Bounds on the lowest ²B₂ and ⁴B₂ levels of Li₂H₂⁵⁺ (square, R = 1.25 bohr)

Three electrons move in the continuum around fixed nuclei: Li(1), Li(2), H(1) and H(2) go round a square of side R, where R = 1.25. In atomic units Ĥ = h₁ + h₂ + h₃ + 1/r₁₂ + 1/r₁₃ + 1/r₂₃, with h = −∇²/2 − 3/r_Li(1) − 3/r_Li(2) − 1/r_H(1) − 1/r_H(2). Energies omit the nuclear repulsion, 1/1.25 + 2·3/1.25 + 9/1.25 + 2·3/1.768 ≈ 16.194. The point group is C2v, with Li(1) at (0, 0.63, 0.31), Li(2) at (0, −0.63, 0.31), H(1) at (0, −0.63, −0.94) and H(2) at (0, 0.63, −0.94). In each of the sectors ²B₂ (transforming like y) and ⁴B₂, the levels are E₀ ≤ E₁ ≤ …, with each multiplet counted once. Enclose E₀.

Bounds are rounded outwards (lower ones and ρ down, upper ones up). Percentage gaps come from the printed numbers.

The simplest bound unites the centres. With the hydrogen-like g_A = −∇²/2 − 8/r_A, h = (3/8)g_Li(1) + (3/8)g_Li(2) + (1/8)g_H(1) + (1/8)g_H(2), so dropping the repulsion and filling each g's shells gives at least −72 for doublets (1s² 2s) and −48 for quartets (1s 2s 2p). The states of h below −1.69 are counted by the eigenvalues above 1 of its Birman–Schwinger kernel. Expanding that in 2024 Sturmians, with a bound on the rest, shows that eigenvalue number 28 is at most 0.971, so there are only 27: 11×a₁ + 7×b₂ + 6×b₁ + 3×a₂. Gaussian orbitals |i⟩ approximate those, and 5×a₁ + 2×b₁ + 4×b₂ + a₂ more allow for correlation. Bounds on their residuals prove h ≥ Σ eᵢ|i⟩⟨i| − 1.69(1 − P), where P projects on all 39. These are the main ones used below, with their radius about the centre of charge, their mean inverse distance from each kind of centre (which shows where they sit) and their e:

orbital | √⟨r²⟩ | ⟨1/r_Li(1)⟩ | ⟨1/r_H(1)⟩ | e
1a₁ | 0.795 | 1.88 | 0.72 | −8.794
1b₂ | 0.896 | 2.03 | 0.70 | −7.666
2a₁ | 1.16 | 0.88 | 1.19 | −5.227
1b₁ | 1.22 | 0.91 | 0.66 | −4.495
2b₂ | 1.5 | 0.79 | 1.09 | −3.898
3a₁ | 1.6 | 0.86 | 0.62 | −3.791
4a₁ | 1.4 | 0.99 | 0.60 | −3.749
1a₂ | 1.6 | 0.76 | 0.59 | −3.178
3b₂ | 2.0 | 0.74 | 0.48 | −3.079
5a₁ | 1.7 | 0.69 | 0.71 | −3.076

Without repulsion a configuration has its bare energy, the sum of its e. Bazley's projection restores part of the repulsion: by Cauchy–Schwarz, 1/r₁₂ is at least the operator that is (Q r₁₂ Q)⁻¹ on a set Q of orbital pairs and 0 elsewhere. One use of it is to split Ĥ into pairs, as half the sum of hᵢ + hⱼ + 2/rᵢⱼ. Each term is then above −14.868 (³B₂) as a triplet and −15.359 (¹A₁) as a singlet. That gives (3/4)(−14.868 − 15.359) ≥ −22.671 for doublets, which have on average 3/2 pairs of each kind, and (3/2)(−14.868) ≥ −22.302 for quartets, whose three pairs are all triplets. With the three projected repulsions kept together, a state with an electron outside P is only known to lie above the other two electrons' bound plus that electron's −1.69. That is a ceiling on the bounds, at −16.385 − 1.69 = −18.075 for doublets and −15.654 − 1.69 = −17.344 for quartets. With all pairs in Q, the sectors with the lowest bounds are:

sector | lowest configuration | bare | configurations | E₀ ≥
²B₂ | (1a₁)² 1b₂ | −8.794 − 8.794 − 7.666 = −25.254 | 5160 | −21.967
²A₁ | 1a₁ (1b₂)² | −8.794 − 7.666 − 7.666 = −24.126 | 5280 | −20.889
²B₁ | (1a₁)² 1b₁ | −8.794 − 8.794 − 4.495 = −22.083 | 4720 | −19.299
²A₂ | 1a₁ 1b₂ 1b₁ | −8.794 − 7.666 − 4.495 = −20.955 | 4600 | −18.513
⁴B₂ | 1a₁ 1b₂ 2a₁ | −8.794 − 7.666 − 5.227 = −21.687 | 2371 | −19.406
⁴A₂ | 1a₁ 1b₂ 1b₁ | −8.794 − 7.666 − 4.495 = −20.955 | 2224 | −18.605
⁴A₁ | 1a₁ 1b₂ 2b₂ | −8.794 − 7.666 − 3.898 = −20.358 | 2336 | −18.256
⁴B₁ | 1a₁ 1b₂ 1a₂ | −8.794 − 7.666 − 3.178 = −19.638 | 2208 | −17.583

The next bare energies in ²B₂ are 1a₁ 1b₂ 2a₁ at −21.687, (1a₁)² 2b₂ at −21.486 and (1a₁)² 3b₂ at −20.667. The next bare energies in ⁴B₂ are 1a₁ 1b₂ 3a₁ at −20.251, 1a₁ 1b₂ 4a₁ at −20.209 and 1a₁ 1b₂ 5a₁ at −19.536. With Q limited to pairs of the lowest orbitals (58 s in all), the ceiling and the first two levels' bounds are:

orbitals | ²B₂ ceiling | E₀ ≥ | E₁ ≥ | ⁴B₂ ceiling | E₀ ≥ | E₁ ≥
2 | −18.178 | −22.272 | −20.942 | −17.404 | −20.942 | −19.506
3 | −18.170 | −22.261 | −20.379 | −17.404 | −19.577 | −19.506
4 | −18.166 | −22.257 | −20.375 | −17.404 | −19.577 | −19.506
6 | −18.143 | −22.201 | −19.533 | −17.383 | −19.531 | −19.443
9 | −18.139 | −22.158 | −19.420 | −17.375 | −19.506 | −18.762
13 | −18.133 | −22.148 | −19.390 | −17.374 | −19.483 | −18.214
27 | −18.124 | −22.118 | −19.369 | −17.367 | −19.466 | −18.183
33 | −18.100 | −22.064 | −19.323 | −17.352 | −19.431 | −18.146
39 | −18.075 | −21.967 | −19.292 | −17.344 | −19.406 | −18.117

For a normalized ψ of K symmetrized correlated Gaussians, λ = ⟨Ĥ⟩ is an upper bound and r = (Ĥ − λ)ψ is the residual. If λ < ρ ≤ E₁, then (Ĥ − E₀)(Ĥ − ρ) ≥ 0, which gives Temple's E₀ ≥ λ − ‖r‖²/(ρ − λ). Even with half its kinetic energy, h is certified to stay above −14.3. So with T the electrons' kinetic energy and any s > 0, Ĥ + c ≥ (T + s)/2 for c = 42.9 + s/2. Dividing the product by Ĥ + c discounts the residual's short wavelengths, and gives the weighted bound E₀ ≥ λ − μ(ρ + c)/(ρ − λ) for a certified μ ≥ 2⟨r|(T + s)⁻¹|r⟩. Both norms are rounded up far enough to cover the rounding of λ.

²B₂ has ρ = −19.292, s = 10 and c = 47.9:

K | λ | ‖r‖² | μ | Temple's bound | weighted bound | seconds
2 | −21.228 | 55.1 | 0.772 | −49.7 | −32.636 | 0.2
4 | −21.598 | 47.2 | 0.354 | −42.1 | −25.990 | 0.4
8 | −21.730 | 27.3 | 0.121 | −33.0 | −23.150 | 0.9
16 | −21.782 | 18.4 | 0.0484 | −29.18 | −22.339 | 2.4
32 | −21.803 | 11.9 | 0.0176 | −26.55 | −22.004 | 7.6
64 | −21.8111 | 6.92 | 0.00545 | −24.56 | −21.8730 | 24
128 | −21.8130 | 3.39 | 0.00125 | −23.16 | −21.8272 | 84

In the last row ρ − λ = 2.5210, so the weighted bound subtracts 0.00125·28.608/2.5210 ≤ 0.0142.

⁴B₂ has ρ = −18.117, s = 10 and c = 47.9:

K | λ | ‖r‖² | μ | Temple's bound | weighted bound | seconds
2 | −18.968 | 48.4 | 0.491 | −75.9 | −36.152 | 0.1
4 | −19.155 | 35.7 | 0.277 | −53.6 | −27.103 | 0.3
8 | −19.268 | 22.7 | 0.128 | −39.0 | −22.581 | 0.6
16 | −19.338 | 16.6 | 0.0575 | −33.0 | −20.741 | 2.3
32 | −19.361 | 9.95 | 0.0192 | −27.36 | −19.821 | 8.0
64 | −19.369 | 6.66 | 0.00583 | −24.69 | −19.508 | 23
128 | −19.3716 | 3.56 | 0.00143 | −22.21 | −19.4056 | 92

In the last row ρ − λ = 1.2546, so the weighted bound subtracts 0.00143·29.783/1.2546 ≤ 0.0340.

Here are the lower bounds together. In brackets is each one's gap to the best upper bound, relative to the ionization energy (the ion's ground energy, from a separate trial function, less this level's upper bound: −16.333 + 21.813 = 5.480 for ²B₂) and the mean electron repulsion (2.217 for ⁴B₂).

method | ²B₂ | ⁴B₂
united centres | −72 (916%) | −48 (1291%)
bare | −25.254 (63%) | −21.687 (104%)
pairs | −22.671 (16%) | −22.302 (132%)
Bazley, 39 orbitals | −21.967 (2.8%) | −19.406 (1.6%)
Temple | −23.16 (25%) | −22.21 (128%)
weighted | −21.8272 (0.26%) | −19.4056 (1.5%)
E₀ ∈ | [−21.8272, −21.8130] | [−19.4056, −19.3716]

⁴B₂ − ²B₂ is in [2.4074, 2.4556], and the first row whose bound on ⁴B₂ proves that order is "bare". Adding at least 16.194 for the centres puts ²B₂ above −5.634, at least 6.088 above separated ground-state Li⁺ + Li²⁺ + H⁺ + H⁺ (at most −(3 − 5/16)² − 9/2 ≤ −11.722, by a screened 1s² trial function). Adding at least 16.194 for the centres puts ⁴B₂ above −3.212, at least 6.288 above separated ground-state Li²⁺ + Li²⁺ + H + H⁺ (−9/2 − 9/2 − 1/2 = −9.5). The lowest doublet is ²B₂, as the same methods give ²A₁ ≥ −20.889, ²B₁ ≥ −19.299 and ²A₂ ≥ −18.513. The lowest quartet is ⁴B₂, as the same methods give ⁴A₂ ≥ −18.605, ⁴A₁ ≥ −18.256 and ⁴B₁ ≥ −17.583. The last trial functions have these means, which are not bounds (Σ runs over the electrons or their pairs, and equivalent centres are averaged):

state | kinetic energy | r₁₂ | Σ1/rᵢⱼ | Σ1/r_Li(1) | Σ1/r_H(1)
²B₂ | 12.104 | 1.20 | 3.244 | 5.474 | 2.158
⁴B₂ | 11.612 | 1.53 | 2.217 | 4.662 | 2.614